Density-matrix bounds for HBeBH₂ as the Be–B bond stretches, (6e, 9o)

The model geometry is planar C2v, with these bond lengths in Å: Be–B 1.89; Be–H1 1.35; B–H2, B–H3 1.21. Angles: B–Be–H1 180°, H2–B–Be 123°. From there Be–B is set to r = 1.6, 1.89, 2.3, 2.7, 3.2, 3.8 and 4.7 Å, the pieces moving rigidly. At each point H is the Coulomb Hamiltonian of 6 electrons in the 9 natural orbitals of a ¹A₁ CASSCF/cc-pVDZ solution, with 3 inner orbitals (3 a₁) kept full. This finite model is defined by its integrals in double precision, and its lower bounds say nothing about the continuum.

Orbitals at 1.89 Å (C2v labels; main atomic weights; outer means beyond the valence shells):
1 (a₁): σ(B–H); H2/H3 1s 50%, B 2s 34%
2 (b₂): σ(B–H); B 2p 51%, H2/H3 1s 49%
3 (a₁): σ(Be–B); B 2p 49%, B 2s 22%
4 (b₁): π(Be–B); B 2p 67%, Be 2p 15%, non-valence 18%
5 (b₂): σ*(B–H); H2/H3 1s 50%, B 2p 46%
6 (a₁): σ*(B–H); H2/H3 1s 49%, B 2s 29%
7 (a₁): σ*(Be–B); Be 2s 37%, Be 2p 26%, B 2p 15%
8 (b₂): outer
9 (b₁): partly outer

E(r) is H's lowest singlet eigenvalue, in millihartree (mEh) from −41.000 hartree. The correlation energy will mean its depth below the restricted Hartree–Fock solution of H that is reached from Φ, the closed-shell determinant of these orbitals with most weight in that state. How do the lower bounds hold up along this path, and do MP2 or coupled cluster fall below them?

Energy bounds are rounded outwards (lower ones down, upper ones up), and MP2, CCSD and CCSD(T) energies towards E. The bounds' gaps, and the percentages that follow, come from the printed numbers.

⟨H⟩ is linear in the one- and two-electron density matrices (the moments), so its minimum under conditions that every state obeys is a lower bound, here certified in interval arithmetic. The minimizing moments are called the optimum. With annihilators a, occupations n = a†a and their total N, ⟨B†B⟩ ≥ 0 for any linear combination B of monomials aa (D), a†a† (Q) or a†a (G). For aaa (T1) or a†aa (T2), the three-electron terms cancel in ⟨B†B + BB†⟩ ≥ 0. The moments are spin-invariant, and obey the sum rules ⟨X(N − 6)⟩ = ⟨XS_z⟩ = 0 for X = 1 or a†a.

Full CI gives the trial state Ψ (¹A₁), which is numerically exact, so the gaps below are the lower bounds' own slack.
r | natural occupations | weight of Φ | correlation energy | E ≤
1.6 Å | 1.97 1.97 1.94 0.04 0.02 0.02 0.01 0.01 0.01 | 0.95 | 68.5 | −39.657
1.89 Å | 1.97 1.97 1.95 0.03 0.02 0.02 0.02 0.01 0.01 | 0.95 | 68.0 | −68.343
2.3 Å | 1.97 1.97 1.94 0.03 0.03 0.02 0.02 0.01 0.01 | 0.94 | 69.7 | −48.319
2.7 Å | 1.97 1.97 1.91 0.08 0.02 0.02 0.02 0.01 0.01 | 0.93 | 75.0 | −14.275
3.2 Å | 1.97 1.97 1.81 0.19 0.02 0.02 0.01 0.01 0.00 | 0.88 | 88.4 | 21.628
3.8 Å | 1.97 1.97 1.57 0.42 0.02 0.02 0.01 0.00 0.00 | 0.76 | 116 | 45.946
4.7 Å | 1.97 1.97 1.24 0.76 0.02 0.02 0.01 0.00 0.00 | 0.60 | 163 | 56.764

Lower bounds, with each gap as a share of the correlation energy:
r | DQ | DQG | DQG+T1 | DQG+T1+T2
1.6 Å | −218.6 (261%) | −52.58 (19%) | −47.99 (12%) | −39.916 (0.38%)
1.89 Å | −247.2 (263%) | −81.91 (20%) | −76.98 (13%) | −68.619 (0.41%)
2.3 Å | −237.2 (271%) | −62.83 (21%) | −57.52 (13%) | −48.635 (0.45%)
2.7 Å | −212.6 (264%) | −28.82 (19%) | −23.72 (13%) | −14.622 (0.46%)
3.2 Å | −186 (235%) | 6.96 (17%) | 12.16 (11%) | 21.251 (0.43%)
3.8 Å | −173 (189%) | 31.58 (12%) | 36.74 (7.9%) | 45.559 (0.33%)
4.7 Å | −167 (137%) | 43.00 (8.4%) | 47.88 (5.5%) | 56.375 (0.24%)
mean seconds | 0.09 | 0.2 | 0.4 | 3.3

Next is the DQG optimum, uncertified. An eigenvalue is the least value of a condition's mean square over B with coefficients of norm 1 (– if above −10⁻⁵).
r | DQG gap | largest difference from Ψ's occupations | T1 eigenvalue | T2 eigenvalue | gap closed by T1
1.6 Å | 12.923 | 0.012 | −0.0079 | −0.011 | 36%
1.89 Å | 13.567 | 0.012 | −0.0084 | −0.011 | 36%
2.3 Å | 14.511 | 0.013 | −0.0097 | −0.013 | 37%
2.7 Å | 14.545 | 0.014 | −0.0092 | −0.014 | 35%
3.2 Å | 14.668 | 0.015 | −0.0096 | −0.015 | 35%
3.8 Å | 14.366 | 0.018 | −0.0098 | −0.015 | 36%
4.7 Å | 13.764 | 0.019 | −0.0098 | −0.016 | 35%

At 1.89 Å, Ψ has the leading weights |222000000⟩ 0.949, |220200000⟩ 0.014, |220000200⟩ 0.0055 (digits are occupations of that point's natural orbitals, in order). The DQG optimum violates T1, for example on orbitals 1, 2 [σ(B–H)], 3 [σ(Be–B)], 5 [σ*(B–H)] and 8 [outer]. Take B₁ = a₅↑a₂↑a₁↑, B₂ = a₈↑a₃↑a₂↑ and B₃ = a₅↑a₃↑a₂↑ (braces are anticommutators).
rounded mean of | Ψ | DQG
{B₁†, B₁} = n₁↑n₂↑n₅↑ + (1−n₁↑)(1−n₂↑)(1−n₅↑) = 1 − n₁↑ − n₂↑ − n₅↑ + n₁↑n₂↑ + n₁↑n₅↑ + n₂↑n₅↑ | 0.0030 | 0.0057
{B₂†, B₂} = n₂↑n₃↑n₈↑ + (1−n₂↑)(1−n₃↑)(1−n₈↑) | 0.0006 | 0.0050
{B₃†, B₃} = n₂↑n₃↑n₅↑ + (1−n₂↑)(1−n₃↑)(1−n₅↑) | 0.0026 | 0.0012
{B₁†, B₂} = −[n₂↑ + (1−n₂↑)]a†₁↑a†₅↑a₈↑a₃↑ = −a†₁↑a†₅↑a₈↑a₃↑ | 0.0004 | 0.0015
{B₁†, B₃} = −[n₂↑n₅↑ − (1−n₂↑)(1−n₅↑)]a†₁↑a₃↑ = (1 − n₂↑ − n₅↑)a†₁↑a₃↑ | 0.0005 | 0.0027
{B₂†, B₃} = [n₂↑n₃↑ − (1−n₂↑)(1−n₃↑)]a†₈↑a₅↑ = −(1 − n₂↑ − n₃↑)a†₈↑a₅↑ | −0.0002 | −0.0027
For B = B₁ − B₂ − 2B₃, the last column gives ⟨B†B + BB†⟩ = 0.0057 + 0.0050 + 4×0.0012 − 2×0.0015 − 4×0.0027 − 4×0.0027 = −0.0091, against 0.0104 in Ψ. Alone, this 3×3 block gives E ≥ −81.84, closing 0.5% of the gap.

That optimum also violates T2, for example on orbitals 1, 2 [σ(B–H)] and 3 [σ(Be–B)]. Take B₁ = a†₁↓a₃↑a₂↑ and B₂ = a†₁↓a₂↑a₁↑.
rounded mean of | Ψ | DQG
{B₁†, B₁} = (1−n₁↓)n₂↑n₃↑ + n₁↓(1−n₂↑)(1−n₃↑) = n₁↓ − n₁↓n₂↑ − n₁↓n₃↑ + n₂↑n₃↑ | 0.0083 | 0.0059
{B₂†, B₂} = n₁↑(1−n₁↓)n₂↑ + (1−n₁↑)n₁↓(1−n₂↑) | 0.0022 | 0.0005
{B₁†, B₂} = −[(1−n₁↓)n₂↑ − n₁↓(1−n₂↑)]a†₃↑a₁↑ = (n₁↓ − n₂↑)a†₃↑a₁↑ | 0.0004 | 0.0037
In the last column the cross term's size exceeds the Cauchy–Schwarz limit √(0.0059×0.0005) = 0.0017. For B = B₁ − 2B₂, ⟨B†B + BB†⟩ = 0.0059 + 4×0.0005 − 4×0.0037 = −0.0069, against 0.0155 in Ψ. Alone, this 2×2 block gives E ≥ −81.87, closing 0.3% of the gap.

At 3.2 Å, where the DQG gap is largest in mEh, Ψ has the leading weights |222000000⟩ 0.878, |220200000⟩ 0.089, |112011000⟩ 0.0054. The DQG optimum violates T2, for example on orbitals 1, 2 [σ(B–H)] and 3 [σ(Be–B)]. Take B₁ = a†₁↓a₃↑a₂↑ and B₂ = a†₂↓a₃↑a₁↑.
rounded mean of | Ψ | DQG
{B₁†, B₁} = (1−n₁↓)n₂↑n₃↑ + n₁↓(1−n₂↑)(1−n₃↑) = n₁↓ − n₁↓n₂↑ − n₁↓n₃↑ + n₂↑n₃↑ | 0.0088 | 0.0046
{B₂†, B₂} = n₁↑(1−n₂↓)n₃↑ + (1−n₁↑)n₂↓(1−n₃↑) | 0.0083 | 0.0037
{B₁†, B₂} = −[n₃↑ + (1−n₃↑)]a†₂↑a†₂↓a₁↓a₁↑ = −a†₂↑a†₂↓a₁↓a₁↑ | −0.0057 | −0.0060
In the last column the cross term's size exceeds the Cauchy–Schwarz limit √(0.0046×0.0037) = 0.0041. For B = B₁ + B₂, ⟨B†B + BB†⟩ = 0.0046 + 0.0037 − 2×0.0060 = −0.0037, against 0.0057 in Ψ. Alone, this 2×2 block gives E ≥ 7.05, closing 0.6% of the gap.

That optimum also violates T1, for example on orbitals 2 [σ(B–H)], 5 [σ*(B–H)] and 7 [B 2pπ]. For B = a₇↓a₅↑a₂↑, {B†, B} = n₂↑n₅↑n₇↓ + (1−n₂↑)(1−n₅↑)(1−n₇↓) = 1 − n₂↑ − n₅↑ − n₇↓ + n₂↑n₅↑ + n₂↑n₇↓ + n₅↑n₇↓ has the mean 0.0047 in Ψ, but −0.0008 in that optimum. Alone, this inequality gives E ≥ 6.98, closing 0.1% of the gap.

At 4.7 Å, Ψ has the leading weights |222000000⟩ 0.603, |220200000⟩ 0.367, |112011000⟩ 0.0035. The DQG optimum violates T2, for example on orbitals 3 [σ(Be–B)], 4 [σ*(Be–B)] and 7 [B 2pπ]. Take B₁ = a†₇↓a₇↑a₄↑ and B₂ = a†₇↓a₇↑a₃↑.
rounded mean of | Ψ | DQG
{B₁†, B₁} = n₄↑n₇↑(1−n₇↓) + (1−n₄↑)(1−n₇↑)n₇↓ = n₇↓ + n₄↑n₇↑ − n₄↑n₇↓ − n₇↑n₇↓ | 0.001 | 0.002
{B₂†, B₂} = n₃↑n₇↑(1−n₇↓) + (1−n₃↑)(1−n₇↑)n₇↓ | 0.001 | 0.000
{B₁†, B₂} = [n₇↑(1−n₇↓) − (1−n₇↑)n₇↓]a†₄↑a₃↑ = (n₇↑ − n₇↓)a†₄↑a₃↑ | 0.000 | −0.005
In the last column B₂ has a mean square of about zero, which by Cauchy–Schwarz leaves no room for such a cross term. For B = B₁ + B₂, ⟨B†B + BB†⟩ = 0.002 + 0.000 − 2×0.005 = −0.008, against 0.002 in Ψ. Alone, this 2×2 block, the better of two tried, gives E ≥ 43.26, closing 1.9% of the gap.

MP2, CCSD (iterated from the CISD amplitudes) and CCSD(T) are floating-point values for the same H, on the restricted Hartree–Fock solution that Φ relaxes to. A ? means that the printed bounds do not decide. Unmarked values lie above E.
r | HOMO–LUMO gap (hartree) | MP2 | CCSD | CCSD(T)
1.6 Å | 0.55 | −19.2 | −39.24 | −39.500
1.89 Å | 0.54 | −48.3 | −67.89 | −68.184
2.3 Å | 0.50 | −27.6 | −47.77 | −48.127
2.7 Å | 0.46 | 9.3 | −13.52 | −14.01
3.2 Å | 0.38 | 53.1 | 23.07 | 22.12
3.8 Å | 0.28 | 92.7 | 48.7 | 46.61
4.7 Å | 0.18 | 120.2 | 61.1 | 56.629 ?
None of the values shown falls below a lower bound.

One point's lower bound and another's upper bound enclose E(4.7 Å) − E(1.89 Å), which the trial energies put at 125.107.
conditions | at least | at most | width over that
DQG | 43.00 − (−68.343) = 111.343 | 56.764 − (−81.91) = 138.674 | 22%
DQG+T1 | 47.88 − (−68.343) = 116.223 | 56.764 − (−76.98) = 133.744 | 14%
DQG+T1+T2 | 56.375 − (−68.343) = 124.718 | 56.764 − (−68.619) = 125.383 | 0.53%
DQG proves that 1.89 Å is the lowest of these points in this orbital space, whereas DQ cannot rule out 1.6 Å, 2.3 Å, 2.7 Å, 3.2 Å, 3.8 Å or 4.7 Å.